The Jordan–Wigner solution of a cluster–Ising model in a field on a square

Each site has a spin ½ with Pauli matrices X, Y, Z, and a string is a product of these. Enclose the lowest eigenvalue E₀ of
  (a) H = −X₁Z₂X₃ − 2X₂Z₃X₄ − X₁X₃Z₄ + Z₁X₂X₄ − X₁X₂ + X₂X₃ + X₃X₄ − X₁X₄ − 3Z₁ − 2Z₂ − Z₃ − 2Z₄
  (b) H = −X₁Z₂X₃ − 3X₂Z₃X₄ − X₁X₃Z₄ − 2Z₁X₂X₄ − 2X₁X₂ + 2X₂X₃ + 2X₃X₄ − 2X₁X₄ − 3Z₁ − 3Z₂ − 3Z₃ − 3Z₄
  (c) H = −2X₁Z₂X₃ − 2X₂Z₃X₄ − 2X₁X₃Z₄ − 2Z₁X₂X₄ + X₁X₂ + X₂X₃ + X₃X₄ + X₁X₄ − 2Z₁ − 2Z₂ − 2Z₃ − 2Z₄

Bounds, including intermediate ones, are rounded outwards (lower ones down, upper ones up). Percentages come from the rounded numbers as printed.

(a) Let aⱼ = Z₁⋯Zⱼ₋₁Xⱼ and bⱼ = Z₁⋯Zⱼ₋₁Yⱼ, which all anticommute and square to 1. The parity Π = Z₁Z₂Z₃Z₄ commutes with H. Then X₁Z₂X₃ = ia₃b₁, X₂Z₃X₄ = ia₄b₂, X₁X₃Z₄ = −ia₁b₃Π, Z₁X₂X₄ = −ia₂b₄Π, X₁X₂ = ia₂b₁, X₂X₃ = ia₃b₂, X₃X₄ = ia₄b₃, X₁X₄ = −ia₁b₄Π, Z₁ = −ia₁b₁, Z₂ = −ia₂b₂, Z₃ = −ia₃b₃, Z₄ = −ia₄b₄. So H = Σ Mⱼₖ iaⱼbₖ in each sector. Rotating the a's and the b's separately makes M diagonal, so the levels are Σ ±ε over its singular values ε. The level −Σε has Π = sign det M, and each change of a sign flips Π.

For Π = 1, M = [[3, 0, 1, 1], [−1, 2, 0, −1], [−1, 1, 1, 0], [0, −2, 1, 2]] and MMᵀ = [[11, −4, −2, 3], [−4, 6, 3, −6], [−2, 3, 3, −1], [3, −6, −1, 9]], with characteristic polynomial x⁴ − 29x³ + 222x² − 457x + 16. Its roots x = ε² give
  0.18 < ε < 0.19, where it goes from about 1.4 to −0.21
  1.81 < ε < 1.82, where it goes from about −3.0 to 4.4
  2.74 < ε < 2.75, where it goes from about 3.1 to −16
  4.26 < ε < 4.27, where it goes from about −26 to 222
As det M = 4, no mode need be excited. The lowest level is at least −0.19 − 1.82 − 2.75 − 4.27 = −9.03 and at most −8.990.

For Π = −1, M = [[3, 0, −1, −1], [−1, 2, 0, 1], [−1, 1, 1, 0], [0, −2, 1, 2]] and MMᵀ = [[11, −4, −4, −3], [−4, 6, 3, −2], [−4, 3, 3, −1], [−3, −2, −1, 9]], with characteristic polynomial x⁴ − 29x³ + 242x² − 521x + 256. Its roots x = ε² give
  0.83 < ε < 0.84, where it goes from about 2.7 to −1.1
  1.49 < ε < 1.5, where it goes from about −0.93 to 4.2
  3.25 < ε < 3.26, where it goes from about 25 to −1.3
  3.93 < ε < 3.94, where it goes from about −4.0 to 72
As det M = 16, the lowest mode must be excited. The lowest level is at least −1.5 − 3.26 − 3.94 + 0.83 = −7.87 and at most −7.830.

So −9.030 ≤ E₀ ≤ −8.990, and the ground state has Π = 1. The term-by-term bound, −17, is 88% deeper than this lower bound.

(b) For Π = 1, M = [[3, 0, 1, 2], [−2, 3, 0, 2], [−1, 2, 3, 0], [0, −3, 2, 3]] and MMᵀ = [[14, −2, 0, 8], [−2, 17, 8, −3], [0, 8, 14, 0], [8, −3, 0, 22]], with characteristic polynomial x⁴ − 67x³ + 1521x² − 13528x + 40804. Its roots x = ε² give
  2.66 < ε < 2.67, where it goes from about 5.6 to −28
  3 < ε < 3.01, where it goes from about −29 to 0.86
  4.7 < ε < 4.71, where it goes from about 75 to −46
  5.35 < ε < 5.36, where it goes from about −236 to 57
As det M = 202, no mode need be excited. The lowest level is at least −2.67 − 3.01 − 4.71 − 5.36 = −15.75 and at most −15.710.

For Π = −1, M = [[3, 0, −1, −2], [−2, 3, 0, −2], [−1, 2, 3, 0], [0, −3, 2, 3]] and MMᵀ = [[14, −2, −6, −8], [−2, 17, 8, −15], [−6, 8, 14, 0], [−8, −15, 0, 22]], with characteristic polynomial x⁴ − 67x³ + 1269x² − 5692x + 784. Its roots x = ε² give
  0.37 < ε < 0.38, where it goes from about 28 to −12
  2.5 < ε < 2.51, where it goes from about −52 to 113
  4.91 < ε < 4.92, where it goes from about 118 to −402
  6.03 < ε < 6.04, where it goes from about −1341 to 273
As det M = −28, no mode need be excited. The lowest level is at least −0.38 − 2.51 − 4.92 − 6.04 = −13.85 and at most −13.810.

So −15.750 ≤ E₀ ≤ −15.710, and the ground state has Π = 1. The term-by-term bound, −27, is 71% deeper than this lower bound.

(c) For Π = 1, M = [[2, 0, 2, −1], [1, 2, 0, 2], [−2, 1, 2, 0], [0, −2, 1, 2]] and MMᵀ = [[9, 0, 0, 0], [0, 9, 0, 0], [0, 0, 9, 0], [0, 0, 0, 9]], with characteristic polynomial x⁴ − 36x³ + 486x² − 2916x + 6561 = (x − 9)⁴. Its roots x = ε² give
  ε² = 9, so ε = 3, four times
As det M = 81, no mode need be excited. The lowest level is −3 − 3 − 3 − 3 = −12.

For Π = −1, M = [[2, 0, −2, 1], [1, 2, 0, −2], [−2, 1, 2, 0], [0, −2, 1, 2]] and MMᵀ = [[9, 0, −8, 0], [0, 9, 0, −8], [−8, 0, 9, 0], [0, −8, 0, 9]], with characteristic polynomial x⁴ − 36x³ + 358x² − 612x + 289 = (x − 17)²(x − 1)². Its roots x = ε² give
  ε² = 17, so ε = √17, twice
  ε² = 1, so ε = 1, twice
As det M = −17, no mode need be excited. The lowest level is −1 − 1 − √17 − √17 = −2 − 2√17 ≈ −10.2462.

So E₀ = −12, and the ground state has Π = 1. The term-by-term bound, −20, is 67% too low.